An electron in a nanocrystal of cubic symmetry with 14 facets

In nm, the crystal is cut out by x ≤ 3 and x + y + z ≤ 6, with their images under every permutation and sign change of x, y and z. Bound the lowest eigenvalue λ of the continuum −∇² with hard walls, and the confinement energy 38.1λ/m meV for an effective mass of m = 0.2 electron masses.

Bounds are rounded outwards (lower ones down, upper ones up). Gaps, percentages and energies in meV come from the printed bounds.

facet | copies | corners | area | distance from (0, 0, 0) | copies×area/distance
x = 3 | 6 | (3, 0, −3), (3, 3, 0), (3, 0, 3), (3, −3, 0) | 18 | 3 | 36
x + y + z = 6 | 8 | (3, 3, 0), (0, 3, 3), (3, 0, 3) | 9√3/2 | 2√3 | 18

The volume is 108 + 72 = 180, and a ball of that volume has a lower level (Faber–Krahn), so λ ≥ 0.8044. A trial state that is constant on scaled copies of the surface gives λ ≤ π²Σ(area/distance)/(3×volume) ≈ π²×54.000/(3×180.00), at most 0.9870.

The section at height z or −z has the area S = 36 − 2z² for 0 ≤ z ≤ 3. By Faber–Krahn in the plane it costs at least V = (2.4048255…)²π/S, so the lowest level of −f″ + Vf is a lower bound. With each slab's least V, integrate −f″ + Vf = 0.81f downwards from f(3) = 0:

down to z | largest S | V ≥ | −f′/f
2.8 | 20.32 | 0.894 | 5.01
2.6 | 22.48 | 0.808 | 2.50
2.4 | 24.48 | 0.742 | 1.66
2.2 | 26.32 | 0.690 | 1.23
2 | 28.00 | 0.648 | 0.958
1.8 | 29.52 | 0.615 | 0.771
1.6 | 30.88 | 0.588 | 0.629
1.4 | 32.08 | 0.566 | 0.515
1.2 | 33.12 | 0.548 | 0.419
1 | 34.00 | 0.534 | 0.336
0.8 | 34.72 | 0.523 | 0.260
0.6 | 35.28 | 0.514 | 0.191
0.4 | 35.68 | 0.509 | 0.126
0.2 | 35.92 | 0.505 | 0.063
0 | 36.00 | 0.504 | 0.0014

With no node and f still growing at the middle, λ ≥ 0.81. Among states even under x → −x, y → −y and z → −z, Liu's Crouzeix–Raviart bound (7144 faces) puts the first two levels above 0.818 and 2.61. Given the second, Lehmann–Goerisch turns each Ritz upper bound into a lower one, here with polynomials on 52 tetrahedra:

degree | functions | lower | upper | gap/upper | time
2 | 77 | 0.8533 | 0.8631 | 1.1% | 10 ms
3 | 250 | 0.85629 | 0.85683 | 0.063% | 30 ms
4 | 582 | 0.856459 | 0.856559 | 0.012% | 50 ms
6 | 1931 | 0.856497 | 0.856510 | 0.0015% | 0.2 s

With 0.856497 ≤ λ ≤ 0.856510, the energy is 163.162 to 163.166 meV, of which Faber–Krahn proves 94% and the slices 95%. The lowest level that is odd under x → −x lies in [1.73392, 1.73421], by the same method, so it is 167.14 to 167.21 meV higher.